Stretching zero-point energy of HCCNC

Consider the 4 bonds of HCCNC, leaving out all other motion: 1 is C–C (1.213 Å, a = 1.87 Å⁻¹); 2 is C–N (1.311 Å, a = 1.99 Å⁻¹); 3 is C–N (1.186 Å, a = 2.2 Å⁻¹); 4 is C–H (1.074 Å, a = 1.87 Å⁻¹). With Δrᵢ a bond's extension and aᵢ its Morse parameter, let xᵢ = aᵢΔrᵢ ∈ ℝ, pᵢ = −i∂/∂xᵢ and yᵢ = 1 − exp(−xᵢ). Wilson's kinetic matrix and B3LYP/def2-SVP force constants, rounded and without couplings under 0.4%, give symmetric matrices g and f. In cm⁻¹, H = p·gp + y·fy, with

p·gp = 9.82p₁² + 10.3p₂² + 12.6p₃² + 63.4p₄² − 10p₁p₂ − 9.8p₁p₄ − 11p₂p₃,
y·fy = 122000y₁² + 57500y₂² + 86900y₃² + 46400y₄² + 9900y₁y₂ − 5800y₁y₃ − 1300y₁y₄ + 8000y₂y₃ − 410y₂y₄.

Bound its lowest eigenvalue E. All claims are about this model, not about experiment.

Bounds, including any figure marked "at least", are rounded outwards (lower ones down, upper ones up); within lower bounds, ε and d·η/2 are rounded up, and the bonds' energies down. The percentages below come from the printed numbers.

Uncoupled, each bond would be a Morse oscillator with energy √(gᵢᵢfᵢᵢ) − gᵢᵢ/4, in all 1092.095 + 767.003 + 1043.244 + 1699.306 = 4601.648. Since |2gᵢⱼpᵢpⱼ| ≤ ε(gᵢᵢpᵢ² + gⱼⱼpⱼ²) for ε = |gᵢⱼ|/√(gᵢᵢgⱼⱼ), and likewise for f, paying for the cross terms leaves the shares (0.305, 0.019, 0.517, 0.803) of the gᵢᵢ and (0.902, 0.879, 0.914, 0.987) of the fᵢᵢ. So E ≥ 573.35 + 99.4 + 717.67 + 1514.2 = 2904.62, and with one quantum in bond 2 the next level is at least 3103.14.

Completing a square with any vector field F(x) gives p·gp ≥ div F − F·g⁻¹F. Take F = N(y − η) for a matrix N with diagonal d, so that div F = Σdᵢ(1 − yᵢ), and put η = f⁻¹d/2. What remains is a quadratic form, and

E ≥ tr N − d·η/2 whenever f − Nᵀg⁻¹N ⪰ 0.

For N = diag(579.9, 299.1, 682.6, 1525.4) that matrix has the pivots 68400, 38200, 19700, 2.97, and E ≥ 3087 − 14.95. The choice N = √(gf) makes the matrix vanish. Its trace is half the sum of the harmonic frequencies 984.2, 2131.9, 2310.7, 3479.4, which before their rounding is at least 4453.10. It has d = (1052.56, 676.06, 1014.31, 1710.17) and η = (0.00434, 0.00517, 0.00574, 0.0185), whose unrounded values give d·η/2 ≤ 22.78.

From above, take the product of exp(−bᵢ(1 − mᵢ)xᵢ + bᵢyᵢ), with b = (111.5, 74.72, 83.05, 27.05) and means ⟨y⟩ = m = (0.00448, 0.00596, 0.0059, 0.0186). Its energy is 2289.19 (kinetic) + 2288.92 (variances) + 23.81 (m·fm). Ritz's method multiplies it by polynomials in y. Each distance below is to the best opposite bound, 4430.32 or 4430.75, relative to the anharmonic correction 22.78.

method | bound | distance | time
N diagonal | ≥ 3072.05 | 5960% | 30 ms
N on bonds that meet (10 entries) | ≥ 4349.9 | 355% | 20 ms
N full (16 entries) | ≥ 4430.32 | 1.9% | 8 ms
degree 0 (1 function) | ≤ 4602.0 | 754% | 20 ms
degree 2 (15 functions) | ≤ 4449.9 | 86% | 30 ms
degree 4 (70 functions) | ≤ 4433.3 | 13% | 30 ms
degree 6 (210 functions) | ≤ 4431.10 | 3.4% | 40 ms
degree 8 (495 functions) | ≤ 4430.80 | 2.1% | 40 ms
degree 12 (1820 functions) | ≤ 4430.75 | 1.9% | 90 ms

Temple's inequality cannot start, since 3103.14 is 1330 below the trial energy. So 4430.32 ≤ E ≤ 4430.75 for HCCNC, and the uncoupled value is too high by at least 170.

Forcing some entries of N to zero, and maximizing its trace again, shows what the 5 kinds of pair with the largest |NᵢⱼNⱼᵢ| are worth; the loss is the fall in the lower bound. Couplings are relative to the geometric mean of the diagonal, and the correlation of the y's is the Ritz state's.

pairs | bonds | in g | in f | correlation | loss
(1,2) | C–C, C–N | −0.497 | 0.059 | −0.312 | 410
(2,3) | C–N, C–N | −0.483 | 0.057 | −0.301 | 380
(1,4) | C–C, C–H | −0.196 | −0.009 | −0.096 | 240
(1,3) | C–C, C–N | 0 | −0.028 | −0.003 | 67
(2,4) | C–N, C–H | 0 | −0.004 | −0.011 | 5.3

For other masses, recalculate the full N, and the Ritz value at degree 12 with b and m adapted to the new g. A deuteron on bond 4 makes g₄₄ = 34.18 and 3971.48 ≤ E ≤ 3971.93.

Gaps and ratios use the printed bounds unless stated. Intermediate decimals and uncertified values are each rounded from full precision. The final lower bound is that of the full N, kept to eight decimals.